Weighted clusters for the mixed-spin (1, 1/2) XXZ model on a bond-depleted simple cubic lattice, J = (0.6, −0.5, −1, 0.5), Δ = 2

Spins 1 (A sites) and 1/2 (B sites) sit on an infinite simple cubic lattice with 1/3 of its bonds removed. Its 3D cell has eight sites (A1 to A4, B1 to B4), and A2(−1,0,0) is A2 shifted by (−1,0,0) cells. Each cell's 16 bonds form four symmetry classes:
class 1, J₁ = 0.6: A1–A2, A1–A2(−1,0,0), A3–A4(0,−1,0), A3–A4(1,−1,0) (making chains)
class 2, J₂ = −0.5: A1–B4, A2–B3, A3–B2, A4–B1 (making dimers)
class 3, J₃ = −1: A1–B1, A2–B2, A3–B3, A4–B4 (making dimers)
class 4, J₄ = 0.5: A1–B2(−1,0,−1), A2–B1(0,0,−1), A3–B4(1,−1,1), A4–B3(0,1,1) (making dimers)
H = Σ J (SˣᵢSˣⱼ + SʸᵢSʸⱼ + Δ SᶻᵢSᶻⱼ) counts each bond once, with Δ = 2 and ħ = 1. Bound the ground-state energy per site, e.

Bounds are rounded outwards (lower ones down, upper ones up), and the levels in the term-by-term sum down. Gaps and percentages come from the printed numbers.

Let t₁, t₂, t₃, t₄ be the means of ⟨SˣSˣ + SʸSʸ⟩ over each class and z₁, z₂, z₃, z₄ those of ⟨SᶻSᶻ⟩ over each class. Then e = 0.3 t₁ − 0.25 t₂ − 0.5 t₃ + 0.25 t₄ + 0.6 z₁ − 0.5 z₂ − z₃ + 0.5 z₄. One bond splits by its total Sᶻ, with levels −0.6 ± √1.08, −1.2, −0.6, 0.6, 1.2 in class 1; 0.25 ± √0.1875, −0.5 in class 2; 0.5 ± √0.75, −1 in class 3; −0.25 ± √0.1875, 0.5 in class 4. Term by term, e ≥ −(1/2) × 1.6393 − (1/2) × 0.5 − (1/2) × 1 − (1/2) × 0.6831 = −1.9112.

Any state bounds e from above. These repeat a unit along the given cell vectors, perhaps with commuting or disjoint gates on top, so that interval arithmetic can evaluate them on the infinite lattice.
optimized unit | repeated by | e ≤
eight unentangled spins | (1,0,0) (0,1,0) (0,0,1) | −1.6 + 10⁻⁶
eight spins with 16 commuting gates exp(−iθSᶻSᶻ), one a bond, in local axes | (1,0,0) (0,1,0) (0,0,1) | −1.6317
two 12-site clusters | (2,0,−1) (1,0,1) (0,1,0) | −1.6200
two 12-site clusters joined by six 3-site gates | (2,0,1) (1,0,−1) (0,1,0) | −1.6282

For Anderson's cluster bound, spread one cell's total couplings, 2.4 for t₁, −2 for t₂, −4 for t₃, 2 for t₄, 4.8 for z₁, −4 for z₂, −8 for z₃ and 4 for z₄, over the matching terms in a cluster, to make an operator W. Averaged over its symmetry copies, ⟨W⟩ = 8e in the ground state, so e ≥ λ/8 for its lowest eigenvalue λ. The weights can be tuned, and other terms added with weights that cancel over equivalent places, since neither changes that average. These are five of 38 clusters tried with tuned weights, each the best trade-off of bound and simplicity in its size range, except IV, picked as a weaker contrast:
I, A1 with its five neighbours and two further sites: A1, B1, B2(−1,0,−1), B4, A2, A2(−1,0,0), B1(0,0,−1), B1(−1,0,−1)
II, A1 with its five neighbours and two further sites: A1, B1, B2(−1,0,−1), B4, A4, A2, A2(−1,0,0), A3(−1,1,−1)
III, B1 with its three neighbours and five further sites: B1, A1, A2(0,0,1), A4, B4, B3(0,0,1), B2(−1,0,−1), A2, A2(−1,0,0)
IV, a class-4 bond with its six neighbours and one further site: A1, B2(−1,0,−1), A3(−1,0,−1), B4, A2(−1,0,−1), B1, A2, A2(−1,0,0), B4(0,−1,0)
V, B1 with its three neighbours and seven further sites: B1, A1, A2(0,0,1), A4, B4, B3(0,0,1), B3(0,1,1), B2(−1,0,−1), A2, A2(−1,0,0), A4(0,−1,0)

The table has certified lower bounds on e, with the number of free weights in brackets. The gap is from a row's best bound to the best trial state's energy, relative to that energy's magnitude, 1.6317.
cluster | sites | bonds by class | equal weights | tuned weights | added one- and two-site terms | added three-site terms | gap | seconds
I | 8 | 2+1+1+3 | −1.6536 | −1.6461 (2) | −1.6421 (5) | −1.6421 (11) | 0.64% | 0.8
II | 8 | 2+2+2+2 | −1.6598 | −1.6448 (6) | −1.6389 (9) | −1.6388 (15) | 0.44% | 1
III | 9 | 2+3+2+2 | −1.6612 | −1.6426 (8) | −1.6368 (13) | −1.6368 (21) | 0.31% | 4
IV | 9 | 2+2+2+2 | −1.6765 | −1.6498 (6) | −1.6361 (11) | −1.6361 (13) | 0.27% | 3
V | 11 | 2+3+2+4 | −1.6660 | −1.6425 (12) | −1.6365 (34) | not run | 0.29% | 53
On IV, tuned weights close 60% of the gap from −1.6765, added one- and two-site terms 31% and added three-site terms none.

Number the sites of III from 1 to 9. Each row's terms share its weight evenly.
for | terms | equal weight | mean in a ground state of that W | tuned weight
t₁ | 2–8, 2–9 | 2.4 | −0.296 | 2.4
t₂ | 1–4 | −2/3 | 0.003 | −0.89
t₂ | 2–5 | −2/3 | 0.005 | −1.11
t₂ | 3–6 | −2/3 | 0.001 | 0
t₃ | 1–2 | −2 | 0.013 | −4.02
t₃ | 4–5 | −2 | 0.0003 | 0.02
t₄ | 1–3 | 1 | −0.151 | 0.91
t₄ | 2–7 | 1 | −0.124 | 1.09
z₁ | 2–8, 2–9 | 4.8 | −0.948 | 4.8
z₂ | 1–4 | −4/3 | 0.487 | −1.99
z₂ | 2–5 | −4/3 | 0.473 | −2.01
z₂ | 3–6 | −4/3 | 0.494 | 0
z₃ | 1–2 | −4 | 0.462 | −9.91
z₃ | 4–5 | −4 | 0.500 | 1.91
z₄ | 1–3 | 2 | −0.493 | 0.53
z₄ | 2–7 | 2 | −0.474 | 3.47
Equal weights let z₃ be 0.462 on 1–2 but 0.500 on the equivalent 4–5. Tuning gives these two terms the weights −9.9 and 1.9, and both means become 0.481 in a mixture of the tuned W's lowest states. For total Sᶻ = 0, 1, 2, 3, 4, W's lowest levels are −13.1406, −13.1460, −13.1460, −13.1188, −9.3793, and no other sector goes below the least of them. With these rounded weights, interval Cholesky factorization proves W ≥ −13.1461, so e ≥ −1.6433. The table's −1.6426 comes from a separate certificate, with the weights tuned to seven decimals.

That optimum still tells apart operators that the lattice makes equivalent. Added terms equalize the set below, the best of up to four tried, using three of the five further free weights.
added terms | mean beforehand | weight
(Sᶻ₂)² | 0.974 | −5.77
(Sᶻ₃)² | 0.975 | 1.47
(Sᶻ₄)² | 0.974 | −0.15
(Sᶻ₈)², (Sᶻ₉)² | 0.987 | 4.45
The 16 earlier weights are now 2.4, −1.25, −0.16, −0.59, −4.02, 0.02, 0.74, 1.26, 4.8, −1.81, −1.6, −0.59, −9.34, 1.34, 2.99, 1.01. With this rounding, W ≥ −13.0978, so e ≥ −1.6373, a gain of 0.006. The table's −1.6368 comes from a separate certificate, with all 13 free weights tuned to seven decimals.

The best lower bound is the table's entry for IV with added one- and two-site terms, whose certificate isn't printed. So −1.6361 ≤ e ≤ −1.6317, which is 0.0317 to 0.0361 below the unentangled state's −1.6. Quantum Monte Carlo on 1152 sites at temperature 1/20 gives an uncertified −1.6331 ± 0.0003.
uncertified mean | optimum of cluster IV | best trial state | difference × coefficient in e
t₁ | −0.1868 | −0.1530 | 0.0101
t₂ | 0.0082 | 0.0000 | 0.0021
t₃ | 0.0084 | 0.0000 | 0.0042
t₄ | −0.0769 | −0.0666 | 0.0026
z₁ | −0.9698 | −0.9777 | −0.0047
z₂ | 0.4852 | 0.4907 | −0.0028
z₃ | 0.4860 | 0.4907 | −0.0047
z₄ | −0.4881 | −0.4929 | −0.0024
The last column adds up to 0.0044, which is cluster IV's gap.

Retuning cluster III, without added terms, at other values of Δ gives these bounds, beside some of its uncertified means:
Δ | e ≥ | z₁ | z₂ | z₃ | z₄
0.5 | −0.8908 | −0.16 | −0.02 | −0.05 | −0.08
1 | −0.9426 | −0.46 | 0.16 | 0.16 | −0.22
1.5 | −1.2619 | −0.94 | 0.46 | 0.46 | −0.47
2.5 | −2.0329 | −0.98 | 0.49 | 0.49 | −0.49
3 | −2.4268 | −0.99 | 0.49 | 0.49 | −0.49
4 | −3.2197 | −0.99 | 0.50 | 0.50 | −0.50
Used as a trial state at another Δ, the original ground state has energy e + (0.3 z₁ − 0.25 z₂ − 0.5 z₃ + 0.25 z₄)(Δ − 2), which can't be below that row's bound. Since e ≤ −1.6317, Δ = 4 gives 0.3 z₁ − 0.25 z₂ − 0.5 z₃ + 0.25 z₄ ≥ (−3.2197 + 1.6317)/2 ≥ −0.794 and Δ = 1.5 gives 0.3 z₁ − 0.25 z₂ − 0.5 z₃ + 0.25 z₄ ≤ (−1.2619 + 1.6317)/(−0.5) ≤ −0.739.